Testing whether energies add for a quartic single well

A particle on the line has H = −d²/dx² + V with V = 9x⁴ + 9x³ + x/2 (ħ²/2m = 1). E₀ is its lowest energy. Let e₁ and e₂ be the corresponding energies with V replaced by V₁ = 9x⁴/2 + 9x³ and by V₂ = 9x⁴/2 + x/2. Prove or refute the claim E₀ ≥ e₁ + e₂.

Bounds are rounded outwards (lower ones down, upper ones up). Percentages and bounds on e₁ + e₂ come from the rounded numbers as printed.

Adding the two Hamiltonians counts the kinetic energy twice, so the claim is not automatic. For real W(x), integrating ‖ψ′ + Wψ‖² by parts gives H = A†A + U, with A = d/dx + W and U = V + W′ − W². As A†A ≥ 0, H ≥ inf U, and a number lies under U if the difference can be written with no negative term.

For V₁. Take ψ = φ = e^(−2(x + 4/3)²), so that ψ′/φ = −4x − 16/3. Averaging over the normalized φ², x is Gaussian with mean −4/3 and variance 1/8, so ⟨x⟩ = −4/3, ⟨x²⟩ = 137/72, ⟨x³⟩ = −155/54 and ⟨x⁴⟩ = 23539/5184. Then
  kinetic = ⟨16x² + 128x/3 + 256/9⟩ = 274/9 − 512/9 + 256/9 = 2
  potential = ⟨9x⁴/2 + 9x³⟩ = 23539/1152 − 155/6 = −6221/1152
and e₁ ≤ 2 − 6221/1152 = −3917/1152 < −3.40.

For V₂. Take ψ = φ = e^(−5x²/4), so that ψ′/φ = −5x/2. Averaging over the normalized φ², x is Gaussian with mean 0 and variance 1/5, so ⟨x⟩ = 0, ⟨x²⟩ = 1/5 and ⟨x⁴⟩ = 3/25. Then
  kinetic = ⟨25x²/4⟩ = 5/4
  potential = ⟨9x⁴/2 + x/2⟩ = 27/50
and e₂ ≤ 5/4 + 27/50 = 179/100 = 1.79.

For V. With W = ax², U = (9 − a²)x⁴ + 9x³ + (2a + 1/2)x, and inf U is largest near a = −0.942. For W = −x²,
  W′ = −2x and W² = x⁴
  U = 8x⁴ + 9x³ − 3x/2
  U + 1/4 = 8x⁴ + 9x³ − 3x/2 + 1/4 = 8(x² + 9x/16 − 1/6)² + 13x²/96 + 1/36 ≥ 0
so E₀ ≥ −1/4 = −0.25.

So e₁ + e₂ ≤ −1.61 < −0.25 ≤ E₀, and the claim is true here. Numerically (uncertified) e₁ ≈ −3.550, e₂ ≈ 1.739 and E₀ ≈ 1.227, so the sum is off by 119% of the zero-point energy (2.56).